Weighted clusters for a compass–Γ-type model on a six-coordinated hexagonal net, K = (1, 1), Γ = 0.5

Spins 1/2 with Pauli matrices σ = (X, Y, Z) sit on an infinite six-coordinated hexagonal net. Its 3D cell has six sites (A1 to A6), and A6(0,−1,0) is A6 shifted by (0,−1,0) cells. Each cell's 18 bonds form two symmetry classes:
class 1, K₁ = 1: x-bonds A1–A6, A1–A6(0,−1,0), A2–A4(1,0,0), A2–A4(0,−1,0), A3–A5, A3–A5(1,0,0); y-bonds A1–A5(1,0,1), A1–A5(0,−1,1), A2–A6, A2–A6(1,0,0), A3–A4, A3–A4(0,−1,0) (making a connected net)
class 2, K₂ = 1: z-bonds A1–A2, A1–A3(0,0,1), A2–A3, A4–A5, A4–A6, A5–A6(0,0,−1) (making chains)
H = Σ K σᵞᵢσᵞⱼ + Γ Σ (σᵅᵢσᵝⱼ + σᵝᵢσᵅⱼ) counts each bond once, with Γ = 0.5. Here γ is the bond's own axis, and α and β are the other two. Bound the ground-state energy per site, e.

Bounds are rounded outwards (lower ones down, upper ones up). Unless stated otherwise, gaps and percentages come from the printed numbers.

Let k₁, k₂ be the means of ⟨σᵞσᵞ⟩ over each class and g₁, g₂ those of ⟨σᵅσᵝ + σᵝσᵅ⟩ over each class. Then e = 2k₁ + k₂ + g₁ + 0.5 g₂. A symmetry that permutes the bonds' axes permutes X, Y and Z with them, by a rotation that includes time reversal if the permutation is odd. One bond is diagonal in Bell states, with levels −1, −1, 0, 2. Term by term, e ≥ −3 × 1 = −3.0000.

Any state bounds e from above. These repeat a unit along the given cell vectors, perhaps with commuting or disjoint gates on top, so that interval arithmetic can evaluate them on the infinite lattice.
optimized unit | repeated by | e ≤
twelve unentangled spins | (1,1,−1) (1,0,0) (0,1,1) | −1.5 + 10⁻⁶
twelve spins with 36 commuting gates exp(−iθSᶻSᶻ), one a bond, in local axes | (1,1,−1) (1,0,0) (0,1,1) | −1.5717
one 16-site and one 2-site cluster | (1,1,−1) (1,0,1) (0,1,1) | −1.5441
one 16-site and one 8-site cluster joined by three 4-site and four 3-site gates | (2,0,0) (1,2,0) (0,0,1) | −1.5696

For Anderson's cluster bound, spread one cell's total couplings, 12 for k₁, 6 for k₂, 6 for g₁ and 3 for g₂, over the matching terms in a cluster, to make an operator W. Averaged over its symmetry copies, ⟨W⟩ = 6e in the ground state, so e ≥ λ/6 for its lowest eigenvalue λ. The weights can be tuned, and other terms added with weights that cancel over equivalent places, since neither changes that average. These are five of 38 clusters tried with tuned weights, each the best trade-off of bound and simplicity in its size range, except IV, picked as a weaker contrast:
I, a class-1 bond with three of its nine neighbours: A1, A6, A2, A5(0,0,1), A3(0,0,1)
II, a class-1 bond with five of its nine neighbours: A1, A6, A2, A5(0,0,1), A3(0,0,1), A5(1,0,1), A1(0,1,0)
III, a square with four of its twelve neighbours: A1, A2, A4(0,−1,0), A6(0,−1,0), A3, A5(0,−1,1), A6, A2(−1,−1,0)
IV, a square with four of its twelve neighbours: A1, A2, A4(0,−1,0), A6(0,−1,0), A3, A5(0,−1,1), A2(0,−1,0), A6(1,0,0)
V, a square with six of its twelve neighbours: A1, A2, A4(0,−1,0), A6(0,−1,0), A3, A5(0,−1,1), A6, A2(−1,−1,0), A2(0,−1,0), A6(1,0,0)

The table has certified lower bounds on e, with the number of free weights in brackets. The gap is from a row's best bound to the best trial state's energy, relative to that energy's magnitude, 1.5717.
cluster | sites | bonds by class | equal weights | tuned weights | added pair terms | added four-site terms | gap | seconds
I | 5 | 3+3 | −2.1804 | −2.0841 (8) | −1.8893 (52) | −1.8766 (88) | 19% | 0.8
II | 7 | 7+3 | −1.9376 | −1.8679 (16) | −1.7903 (125) | not run | 14% | 10
III | 8 | 8+4 | −1.9348 | −1.8233 (8) | −1.7686 (58) | not run | 13% | 5
IV | 8 | 6+4 | −2.0195 | −1.9497 (6) | −1.7865 (57) | not run | 14% | 4
V | 10 | 10+4 | −1.9420 | −1.8124 (10) | not run | not run | 15% | 2
On III, tuned weights close 31% of the gap from −1.9348 and added pair terms 15%.

Number the sites of III from 1 to 8. Each row's terms share its weight evenly.
for | terms | equal weight | mean in a ground state of that W | tuned weight
k₁ | 1–4, 2–3 | 3 | −0.417 | 4.6
k₁ | 1–6, 3–5 | 3 | −0.297 | 2.9
k₁ | 1–7, 3–8 | 3 | −0.709 | 1.8
k₁ | 2–7, 4–8 | 3 | −0.297 | 2.7
k₂ | 1–2, 3–4 | 3 | −0.417 | 4.1
k₂ | 2–5, 4–6 | 3 | −0.709 | 1.9
g₁ | 1–4, 2–3 | 1.5 | −0.137 | 2.5
g₁ | 1–6, 3–5 | 1.5 | −0.657 | 1.3
g₁ | 1–7, 3–8 | 1.5 | −0.229 | 1
g₁ | 2–7, 4–8 | 1.5 | −0.657 | 1.2
g₂ | 1–2, 3–4 | 1.5 | −0.137 | 2.2
g₂ | 2–5, 4–6 | 1.5 | −0.229 | 0.8
Equal weights let k₁ be −0.709 on 1–7 but −0.297 on the equivalent 2–7. Tuning gives these two terms the weights 0.90 and 1.4, and both means become −0.436 in a mixture of the tuned W's lowest states. With these rounded weights, interval Cholesky factorization proves W ≥ −10.9414, so e ≥ −1.8236. The table's −1.8233 comes from a separate certificate, with the weights tuned to seven decimals.

That optimum still tells apart operators that the lattice makes equivalent. Added terms equalize the sets (a), (b) and (c) in turn, each the best of up to four tried, using seven of the 50 further free weights.
set | added terms | mean just before its turn | weight
(a) | Y₁Z₃, Z₁Y₃ | 0.259 | −0.12
(a) | X₅Z₇, X₆Z₈ | 0.115 | −0.35
(a) | Z₅X₇, Z₆X₈ | 0.433 | 0.47
(b) | X₁Z₃, Z₁X₃ | −0.036 | 0.1
(b) | Y₅Z₇, Y₆Z₈ | 0.100 | 0.19
(b) | Z₅Y₇, Z₆Y₈ | −0.244 | −0.29
(c) | Y₁Y₄, Y₂Y₃ | 0.049 | −0.12
(c) | X₁X₆, X₃X₅ | 0.253 | 0.19
(c) | Y₁Y₇, Y₃Y₈ | 0.109 | 0.08
(c) | X₂X₇, X₄X₈ | −0.005 | −0.15
The twelve earlier weights are now 4.13, 2.72, 2.03, 3.12, 3.82, 2.18, 2.06, 1.04, 1.18, 1.72, 2.18, 0.82. With this rounding, W ≥ −10.8130, so e ≥ −1.8022, a gain of 0.0214. With unrounded weights, the three steps bring 40%, 34% and 26% of the gain. The table's −1.7686 comes from a separate certificate, with all 58 free weights tuned to seven decimals.

The best lower bound is the table's entry for III with added pair terms, whose certificate isn't printed. So −1.7686 ≤ e ≤ −1.5717, which is 0.0717 to 0.2686 below the unentangled state's −1.5.
uncertified mean | optimum of cluster III | best trial state | difference × coefficient in e
k₁ | −0.4554 | −0.5233 | −0.1358
k₂ | −0.4450 | −0.0995 | 0.3455
g₁ | −0.3116 | −0.0008 | 0.3108
g₂ | −0.2021 | −0.8496 | −0.3238
The last column adds up to 0.1967, which differs from cluster III's gap of 0.1969 owing to rounding.

Retuning cluster III, without added terms, at other values of Γ gives these bounds, beside its uncertified means:
Γ | e ≥ | k₁ | k₂ | g₁ | g₂
−0.1 | −1.5637 | −0.51 | −0.50 | 0.15 | 0.10
0.1 | −1.5625 | −0.51 | −0.50 | −0.14 | −0.09
0.3 | −1.6686 | −0.48 | −0.50 | −0.25 | −0.16
0.7 | −2.0201 | −0.37 | −0.52 | −0.46 | −0.16
0.9 | −2.2541 | −0.31 | −0.49 | −0.54 | −0.17
1.3 | −2.8223 | −0.25 | −0.29 | −0.58 | −0.39
Used as a trial state at another Γ, the original ground state has energy e + (2g₁ + g₂)(Γ − 0.5), which can't be below that row's bound. Since e ≤ −1.5717, Γ = 1.3 gives 2g₁ + g₂ ≥ (−2.8223 + 1.5717)/0.8 ≥ −1.564 and Γ = 0.1 gives 2g₁ + g₂ ≤ (−1.5625 + 1.5717)/(−0.4) ≤ −0.023.